Weighted clusters for the transverse-field Ising ferromagnet on the diamond lattice, h = 2.5

Spins 1/2 with Pauli matrices X, Y, Z sit on the infinite diamond lattice. Its 3D cell has two sites (A1, A2), and A2(1,0,0) is A2 shifted by (1,0,0) cells. Each cell's four bonds are equivalent, with J = −1: A1–A2, A1–A2(1,0,0), A1–A2(0,1,0), A1–A2(0,0,−1).
H = Σ J ZᵢZⱼ − h Σ Xᵢ counts each bond once, with h = 2.5. Bound the ground-state energy per site, e.

Bounds are rounded outwards (lower ones down, upper ones up). Unless stated otherwise, gaps and percentages come from the printed numbers.

Let z be the mean of ⟨ZZ⟩ over the bonds and x that of ⟨X⟩ over the sites. Then e = −2z − 2.5 x. A site's X term anticommutes with its half of its bonds, of norm 2. Their squares add, so e ≥ −√(2.5² + 2²) ≥ −3.2016.

Any state bounds e from above. These repeat a unit along the given cell vectors, perhaps with commuting or disjoint gates on top, so that interval arithmetic can evaluate them on the infinite lattice.
optimized unit | repeated by | e ≤
two unentangled spins | (1,0,0) (0,1,0) (0,0,1) | −2.7812
two spins with 4 commuting gates exp(−iθSᶻSᶻ), one a bond, in local axes | (1,0,0) (0,1,0) (0,0,1) | −2.8071
one 16-site cluster | (2,−1,0) (1,0,2) (0,2,0) | −2.7972
one 14-site cluster joined by three 4-site and one 2-site gate | (2,−1,0) (1,0,2) (0,2,1) | −2.8078

For Anderson's cluster bound, spread one cell's total couplings, −4 for z and −5 for x, over the matching terms in a cluster, to make an operator W. Averaged over its symmetry copies, ⟨W⟩ = 2e in the ground state, so e ≥ λ/2 for its lowest eigenvalue λ. The weights can be tuned, and other terms added with weights that cancel over equivalent places, since neither changes that average. These are five of 21 clusters tried with tuned weights, each the best trade-off of bound and simplicity in its size range, except III, picked as a weaker contrast:
I, A1 with its four neighbours: A1, A2, A2(1,0,0), A2(0,1,0), A2(0,0,−1)
II, a bond with its six neighbours: A1, A2, A1(−1,0,0), A1(0,−1,0), A1(0,0,1), A2(1,0,0), A2(0,1,0), A2(0,0,−1)
III, A1 with three of its four neighbours and six further sites: A1, A2(1,0,0), A2(0,1,0), A2(0,0,−1), A1(1,0,0), A1(0,1,0), A1(0,0,−1), A2(1,1,0), A2(1,0,−1), A2(0,1,−1)
IV, A1 with its four neighbours and six further sites: A1, A2, A2(1,0,0), A2(0,1,0), A2(0,0,−1), A1(−1,0,0), A1(0,−1,0), A1(0,0,1), A1(1,0,0), A1(0,1,0), A1(0,0,−1)
V, a hexagon with six of its twelve neighbours: A1, A2, A1(−1,0,0), A2(−1,1,0), A1(−1,1,0), A2(0,1,0), A1(0,0,1), A2(0,0,−1), A1(0,1,1), A2(−1,0,−1), A1(−1,1,1), A2(−1,1,−1)

The table has certified lower bounds on e, with the number of free weights in brackets. The gap is from a row's best bound to the best trial state's energy, relative to that energy's magnitude, 2.8078.
cluster | sites | bonds | equal weights | tuned weights | added pair terms | added three-site terms | gap | seconds
I | 5 | 4 | −3.0392 | −2.9001 (1) | none free | none free | 3.3% | 0.1
II | 8 | 7 | −3.0131 | −2.8577 (2) | −2.8478 (7) | −2.8478 (19) | 1.4% | 0.6
III | 10 | 12 | −2.8876 | −2.8741 (1) | −2.8540 (4) | −2.8537 (19) | 1.6% | 1
IV | 11 | 10 | −2.9929 | −2.8447 (7) | −2.8297 (34) | −2.8296 (162) | 0.78% | 50
V | 12 | 12 | −2.9622 | −2.8540 (2) | −2.8452 (13) | not run | 1.3% | 3
On IV, tuned weights close 80% of the gap from −2.9929, added pair terms 8.1% and added three-site terms 0.054%. The 11 sites of IV beat the 12 of V by 0.0156.

Number the sites of IV from 1 to 11. Each row's terms share its weight evenly.
for | terms | equal weight | mean in a ground state of that W | tuned weight
z | 1–2 | −0.4 | 0.671 | −0.97
z | 1–3, 1–4, 1–5 | −1.2 | 0.590 | −1.68
z | 2–6, 2–7, 2–8 | −1.2 | 0.526 | −1.07
z | 3–9, 4–10, 5–11 | −1.2 | 0.473 | −0.28
x | 1 | −5/11 | 0.518 | −1.84
x | 2 | −5/11 | 0.557 | −1.38
x | 3, 4, 5 | −15/11 | 0.731 | −1.11
x | 6, 7, 8 | −15/11 | 0.837 | −0.56
x | 9, 10, 11 | −15/11 | 0.868 | −0.11
Equal weights let x be 0.518 on site 1 but 0.868 on the equivalent site 9. Tuning gives these two terms the weights −1.8 and −0.037, and both means become 0.738 in a mixture of the tuned W's lowest states. With these rounded weights, interval Cholesky factorization proves W ≥ −5.6894, so e ≥ −2.8447.

That optimum still tells apart operators that the lattice makes equivalent. Added terms equalize the sets (a) and (b) in turn, each the best of up to four tried, using ten of the 27 further free weights.
set | added terms | mean just before its turn | weight
(a) | Z₁Z₈, Z₁Z₆, Z₁Z₇ | 0.432 | −0.59
(a) | Z₁Z₉, Z₁Z₁₀, Z₁Z₁₁ | 0.413 | −1.2
(a) | Z₂Z₃, Z₂Z₄, Z₂Z₅ | 0.440 | 0.24
(a) | Z₃Z₄, Z₃Z₅, Z₄Z₅ | 0.476 | 0.74
(a) | Z₆Z₇, Z₆Z₈, Z₇Z₈ | 0.499 | 0.41
(a) | Z₉Z₁₀, Z₉Z₁₁, Z₁₀Z₁₁ | 0.505 | 0.4
(b) | Y₁Y₈, Y₁Y₆, Y₁Y₇ | −0.024 | −0.18
(b) | Y₁Y₉, Y₁Y₁₀, Y₁Y₁₁ | −0.027 | −0.44
(b) | Y₂Y₃, Y₂Y₄, Y₂Y₅ | −0.022 | 0.06
(b) | Y₃Y₄, Y₃Y₅, Y₄Y₅ | −0.004 | 0.26
(b) | Y₆Y₇, Y₆Y₈, Y₇Y₈ | −0.001 | 0.15
(b) | Y₉Y₁₀, Y₉Y₁₁, Y₁₀Y₁₁ | 0.001 | 0.15
The nine earlier weights are now −1, −2.4, −0.6, 0, −3.56, −0.87, −0.27, −0.13, −0.17. With this rounding, W ≥ −5.6607, so e ≥ −2.8304, a gain of 0.0143. With unrounded weights, the two steps bring 71% and 29% of the gain. The table's −2.8297 comes from a separate certificate, with all 34 free weights tuned to seven decimals.

The best lower bound is the table's entry for IV with added three-site terms, whose certificate isn't printed. So −2.8296 ≤ e ≤ −2.8078, which is 0.0266 to 0.0484 below the unentangled state's −2.7812. Quantum Monte Carlo on 1024 sites at temperature 1/10 gives an uncertified −2.8092 ± 0.0005, 94% of the way from the lower bound to the upper.
uncertified mean | optimum of cluster IV | best trial state | difference × coefficient in e
z | 0.5131 | 0.5676 | −0.1090
x | 0.7213 | 0.6691 | 0.1305
The last column adds up to 0.0215, which differs from cluster IV's gap of 0.0218 owing to rounding.

Retuning cluster IV, without added terms, at other values of h gives these bounds, beside its uncertified means:
h | e ≥ | z | x
1 | −2.1261 | 0.94 | 0.25
1.5 | −2.2870 | 0.85 | 0.39
2 | −2.5215 | 0.71 | 0.55
3 | −3.2483 | 0.33 | 0.86
3.5 | −3.6948 | 0.24 | 0.92
4.5 | −4.6380 | 0.16 | 0.96
Used as a trial state at another h, the original ground state has energy e + (−x)(h − 2.5), which can't be below that row's bound. Since e ≤ −2.8078, h = 3 gives x ≤ (−3.2483 + 2.8078)/(−0.5) ≤ 0.881 and h = 2 gives x ≥ (−2.5215 + 2.8078)/0.5 ≥ 0.572.